Closed-form bounds for a C₂₄H₁₆ hydrocarbon with five hexagons in the Hubbard model

The molecule is C₂₄H₁₆, with the SMILES c1ccc(-c2cc3c4ccccc4ccc3c3ccccc23)cc1. Its 24 carbons, numbered in that order, have one π orbital each, and the 28 bonds are 1–2–…–22, 23–24, 1–24, 4–23, 5–22, 7–16, 8–13 and 17–22. The Hamiltonian is H = −t Σ hᵢⱼ + U Σ nᵢ↑nᵢ↓, where hᵢⱼ = Σσ (c†ᵢσ cⱼσ + h.c.) hops along a bond. Here t = 1 and U = 8, so energies are in units of t.

We bracket E₀, the lowest energy of this finite lattice model with 24 π electrons, from the bond graph and its spectrum. Working figures are rounded, while bounds come from interval arithmetic.

Bounds are rounded outwards (lower ones down, upper ones up), and working figures to the nearest. Gaps and percentages come from the printed bounds.

The graph is bipartite, with the 12 atoms 1, 3, 5, 7, 9, 11, 13, 15, 17, 19, 21 and 23 on one sublattice and 12 on the other, so by Lieb's theorem the ground state has spin 0. Its adjacency matrix A has no zero eigenvalues, and the eigenvalues are ±x, where y = x² solves y¹² − 28y¹¹ + 338y¹⁰ − … + 256 = 0. So x = 2.54083, 2.23765, 2.05632, 1.70101, 1.59615, 1.35343, 1.21859, 1 (twice), 0.84671, 0.79097 and 0.45634. Dropping the repulsion gives E₀ ≥ −2Σx ≥ −33.597.

At half filling the repulsion equals 4Σ(nᵢ − 1)². Give each atom all of its repulsion and half of each hop. Its d neighbours act as one orbital with hopping √d/2, so that star's lowest energy is 2 − √(4 + d). With 16 of degree 2 and eight of degree 3, E₀ ≥ −16×0.4495 − 8×0.6458 = −12.3584.

Langer and Mattis's bound splits H − 48 by spin, into two copies of Tσ + 2Σsᵢ(nᵢσ − ½), where Tσ is one spin's hopping and sᵢ = 2nᵢ,−σ − 1 = ±1 is conserved. With s the diagonal matrix of those signs, each is at least −½tr√(A² + 4 − 2(As + sA)). Changing sign on one sublattice reverses only the last term, so by concavity it can be dropped:
E₀ ≥ 48 − tr√(A² + 4) ≈ 48 − 2(3.2335 + 3.0012 + 2.8685 + 2.6255 + 2.5588 + 2.4149 + 2.3420 + 2×2.2361 + 2.1718 + 2.1507 + 2.0514) = −11.7810, and the certified bound is E₀ ≥ −11.782.

For upper bounds, let the two spins fill the negative levels of −A with opposite staggered potentials ±Δ. At Δ = 3.7, with ω = √(x² + Δ²), each eigenvalue ±x contributes −x²/ω to the hopping energy and Δ/ω to the total staggered moment.

x | eigenvalues | ω | x²/ω | Δ/ω
2.54083 | 2 | 4.4884 | 1.4383 | 0.8243
2.23765 | 2 | 4.3240 | 1.1580 | 0.8557
2.05632 | 2 | 4.2330 | 0.9989 | 0.8741
1.70101 | 2 | 4.0723 | 0.7105 | 0.9086
1.59615 | 2 | 4.0296 | 0.6322 | 0.9182
1.35343 | 2 | 3.9398 | 0.4649 | 0.9391
1.21859 | 2 | 3.8955 | 0.3812 | 0.9498
1.00000 | 4 | 3.8328 | 0.2609 | 0.9654
0.84671 | 2 | 3.7956 | 0.1889 | 0.9748
0.79097 | 2 | 3.7836 | 0.1654 | 0.9779
0.45634 | 2 | 3.7280 | 0.0559 | 0.9925

The hopping energy is −13.4320, and the moment per atom is m = 0.92882. Each atom's double occupancy is (1 − mᵢ²)/4, and uneven moments only lower the total, so this spin-density wave's repulsion is at most 48(1 − m²) ≈ 6.5901, and E₀ ≤ −6.841. A self-consistent unrestricted determinant reaches −6.849, with |n↑ − n↓| = 0.94 (1, 2, 3, 6, 9, 10, 11, 12, 14, 15, 18, 19, 20, 21, 23, 24) and 0.91 (4, 5, 7, 8, 13, 16, 17, 22) on the atoms in brackets.

A product of singlets puts the six-electron ground state on the hexagons {1, 2, 3, 4, 23, 24}, {5, 6, 7, 16, 17, 22} and {8, 9, 10, 11, 12, 13} (at most −2.0481 each) and the two-electron one on 14–15, 18–19 and 20–21 (4 − √20 = −0.4721 each). The other seven bonds average to zero, so E₀ ≤ −7.560.

With the product of singlets, −11.782 ≤ E₀ ≤ −7.560, a gap of 56% of that state's binding energy from separate atoms. Redoing the closed-form constructions at other U, with Δ retuned (to 0, the free determinant, for U ≤ 2), gives:

U | E₀ ≥ | ≤ spin-density wave | ≤ product of singlets | gap to the best of these
0.5 | −30.763 | −30.596 | −27.122 | 0.55%
1 | −28.252 | −27.596 | −24.487 | 2.4%
2 | −24.073 | −21.596 | −19.936 | 11%
4 | −18.194 | −12.887 | −13.491 | 35%
16 | −6.632 | −3.479 | −3.919 | 69%